Six spin-½ bosons on Haldane's sphere at 2l = 4 with Coulomb repulsion, total spin 1

N = 6 spin-½ bosons share the 5 orbitals of one Landau level on a sphere, a finite shell with l = 2. That is one flux quantum above the value 2l = (1/2) N of the bosonic integer Hall ν = 2 state. With n_m the number of pairs of angular momentum 2l − m (spin triplets for even m, singlets otherwise), and Haldane's pseudopotentials V_m as coefficients,
H = 1.0828 n₀ + 0.5732 n₁ + 0.4586 n₂ + 0.4115 n₃ + 0.3928 n₄.
These are the rounded values for 1/r (in units of e²/εℓ) in the n = 0 Landau level, with r the chord in magnetic lengths ℓ and radius √2. There is no neutralizing background. Bound the lowest energy E with total spin S = 1.

Bounds are rounded outwards (lower ones down, upper ones up), and the certificate's constant down. Gaps come from the printed numbers.

The 5 numbers n_m ≥ 0 sum to 15, of which S(S + 1)/2 + 3N(N − 2)/8 = 10 are triplets. Spread evenly over the pair states they give 10.911, the mean energy of all 420 states with S = S_z = 1. The best S = 1 vector in 100 occupation states (10 ms) gives E ≤ 8.973. Gaps to the upper bound are given as shares of the 1.938 gained below that mean.

Minimizing ⟨H⟩ over mean n_m, under conditions that every state obeys, bounds E from below. The rank-k density multipole has the square G_k = 6 + 2 Σ R_k(m) n_m ≥ 0, where the 6j symbol in R_k(m) = 5(−1)^m{2 2 4−m; 2 2 k} makes it a polynomial in x = (4 − m)(5 − m)/12 − 1: R₁ = x, R₂ = (12 x² + x − 4)/7. The spin density gives G′_k = 18 + 2 (Σ_triplet − 3 Σ_singlet) R_k n_m ≥ 0.
With G₁ alone, the minimum 8.522 has n₀ = 12/7, n₁ = 5 and n₂ = 58/7, where R₁ ≈ 0.667, 0, −0.500 and G₁ = 0.
With G₁ and G₂ alone, the minimum 8.683 has n₀ = 72/35, n₁ = 5, n₂ = 50/7 and n₄ = 0.8, where R₂ ≈ 0.286, −0.571, −0.214, 1.000 and G₁ = G₂ = 0.
Each row gives the bound, and the multipole that its minimum violates most (relative to its constant term), both from unrounded n_m.
conditions | E ≥ | gap | worst multipole | time
G_k, k ≤ 1 | 8.522 | 23% | G₂ = −2.3 | <1 ms
G_k, k ≤ 2 | 8.683 | 15% | all ≥ 0 | <1 ms
all G_k, G′_k | 8.683 | 15% | all ≥ 0 | <1 ms
Onsager's choice, subtracting the potential's own multipole expansion, gives 8.417 (gap 29%).

A rounded certificate for the full linear program subtracts
0.2373 G₁ + 0.0706 G₂ + 0.0722 (triplets − 10)
from H, leaving the constant −1.12540 and pair energies ≥ 0.65385. So E ≥ 15·0.65385 − 1.12540 ≥ 8.682. The best trial state's excess of 0.291 over that sits, by unrounded values, in G₂ (85%) and n₃ (15%). The unrounded certificate, which isn't printed, proves the stronger 8.683.

In all, 8.683 ≤ E ≤ 8.973, with the lower bound from the unrounded certificate.

The mean n_m at each optimum, and the structure factor from all the unrounded n_m (uncertified):
m | x | spread evenly | linear program | best trial
0 | 0.67 | 6.00 | 2.06 | 2.73
1 | 0 | 3.50 | 5.00 | 4.47
2 | −0.50 | 3.33 | 7.14 | 5.79
3 | −0.83 | 1.50 | 0 | 0.53
4 | −1.00 | 0.67 | 0.80 | 1.49
G_k/6 for k = 1, …, 4, linear program: 0, 0, 1.55, 1.83.
Best trial: 0.00, 0.58, 1.14, 1.83.

The same conditions, spin by spin:
S | E ≥ | E ≤
0 | 8.611 | 9.194
1 | 8.683 | 8.973
2 | 8.827 | 9.259
3 | 9.286 | 9.287
The ground state must have S = 0, 1 or 2. A Zeeman term −B S_z forces S = 3 when B > 0.460, and can't when 0 ≤ B < 0.156.